Quenched free energy of dimers bound cooperatively to a disordered chain

Dimers cover pairs of neighbouring sites of an infinite chain without overlapping. A step adds a site, with weight v if it is empty or u if a dimer starts there, times x if that dimer touches the one before. Steps are independently of type A with (u, v) = (1, 5) or B with (u, v) = (5, 1), with probabilities 3/4 and 1/4, and x = 2 throughout. Bound γ = lim ⟨ln Z⟩/N = −βf per step.

Bounds are rounded outwards (lower ones down, upper ones up), as are the least and greatest ratios below. Gaps come from the printed numbers.

The state is the last site: empty, a dimer's start or its end. From the old state (row) to the new (column), the transfer matrices are A = [5 1 0; 0 0 1; 5 2 0] and B = [1 5 0; 0 0 1; 1 10 0].

By Jensen, averaging Z itself bounds γ from above: (3/4)A + (1/4)B = [4 2 0; 0 0 1; 4 4 0] has the characteristic polynomial λ³ − 4λ² − 4λ + 8 and top eigenvalue 4.4940, so γ ≤ 1.5028. Multiplying each type's matrix by some c > 0 only adds ⟨ln c⟩ to γ, but can improve this annealed bound (Morita). Annealing shifts the types' frequencies to 0.857 and 0.143, and c = (4, 7) counters that. It gives [67 47 0; 0 0 19; 67 94 0]/4, with eigenvalue 19.9944, and subtracting (3/4) ln 4 + (1/4) ln 7 leaves γ ≤ 1.4693. Such weights on runs of 2, 3 and 4 steps give 1.46653, 1.466224 and 1.466187. From below, ln Z is convex in the entries' logarithms, so each entry may be replaced by its geometric mean: [3.34370 1.49535 0; 0 0 1; 3.34370 2.99070 0] has eigenvalue 3.78484, and γ ≥ 1.3310.

End the product of matrices with the column e = (4, 1, 4), which doesn't change γ. A step M after the k steps W multiplies Z by a weighted mean of the ratios of WMe's components to We's, whatever came earlier. So the mean logarithms of the least and greatest ratio bound γ.
k = 0: Ae = (21, 4, 22): 4 to 11/2; Be = (9, 4, 14): 9/4 to 4. So (3/4) ln 4 + (1/4) ln(9/4) ≤ γ ≤ (3/4) ln(11/2) + (1/4) ln 4, or 1.242 ≤ γ ≤ 1.626.
k = 1: AAe = (109, 22, 113): 113/22 to 11/2; ABe = (49, 14, 53): 7/3 to 7/2; BAe = (41, 22, 61): 61/14 to 11/2; BBe = (29, 14, 49): 29/9 to 7/2. So (9/16) ln(113/22) + (3/16) ln(7/3) + (3/16) ln(61/14) + (1/16) ln(29/9) ≤ γ ≤ (3/4) ln(11/2) + (1/4) ln(7/2), or 1.428 ≤ γ ≤ 1.592.
k = 2: AAAe = (567, 113, 589): 113/22 to 589/113; AABe = (259, 53, 273): 259/109 to 273/113; ABAe = (227, 61, 249): 61/14 to 249/53; ABBe = (159, 49, 173): 159/49 to 7/2; BAAe = (219, 113, 329): 113/22 to 329/61; BABe = (119, 53, 189): 53/22 to 189/61; BBAe = (151, 61, 261): 61/14 to 261/49; BBBe = (99, 49, 169): 99/29 to 7/2. So 1.433 ≤ γ ≤ 1.485.
k = 3: AAAAe = (2948, 589, 3061): 5.196 to 589/113; AAABe = (1348, 273, 1401): 2.377 to 273/113; AABAe = (1196, 249, 1257): 419/91 to 249/53; AABBe = (844, 173, 893): 844/259 to 893/273; ABAAe = (1208, 329, 1321): 5.305 to 329/61; ABABe = (648, 189, 701): 701/249 to 189/61; ABBAe = (816, 261, 877): 877/173 to 261/49; ABBBe = (544, 169, 593): 544/159 to 169/49; BAAAe = (1132, 589, 1697): 5.158 to 589/113; BAABe = (524, 273, 789): 524/219 to 273/113; BABAe = (532, 249, 837): 31/7 to 249/53; BABBe = (404, 173, 649): 173/53 to 649/189; BBAAe = (784, 329, 1349): 5.168 to 329/61; BBABe = (384, 189, 649): 649/261 to 189/61; BBBAe = (456, 261, 761): 761/169 to 261/49; BBBBe = (344, 169, 589): 169/49 to 589/169. The unrounded ratios give 1.460 ≤ γ ≤ 1.483.

Gaps are relative to the plain annealed bound's excess over the last row's midpoint, 0.0366.
k | sequences | γ ≥ | γ ≤ | gap | time
3 | 16 | 1.460 | 1.483 | 63% | <0.01 s
4 | 32 | 1.4604 | 1.4690 | 23% | <0.01 s
5 | 64 | 1.4651 | 1.4687 | 9.8% | <0.01 s
6 | 128 | 1.4652 | 1.4667 | 4.1% | <0.01 s
7 | 256 | 1.46600 | 1.46657 | 1.6% | <0.01 s
8 | 512 | 1.46601 | 1.46625 | 0.66% | <0.01 s
10 | 2,048 | 1.466148 | 1.466185 | 0.10% | 0.01 s
12 | 8,192 | 1.4661693 | 1.4661754 | 0.017% | 0.05 s
14 | 32,768 | 1.46617285 | 1.46617384 | 0.0027% | 0.2 s

The periodic chain AABA = [155 36 135; 35 9 25; 160 37 145] grows at 1.4296 per step, below γ. Long pure stretches, with eigenvalues 5.1997 and 3.4679, give 1.5473, above γ.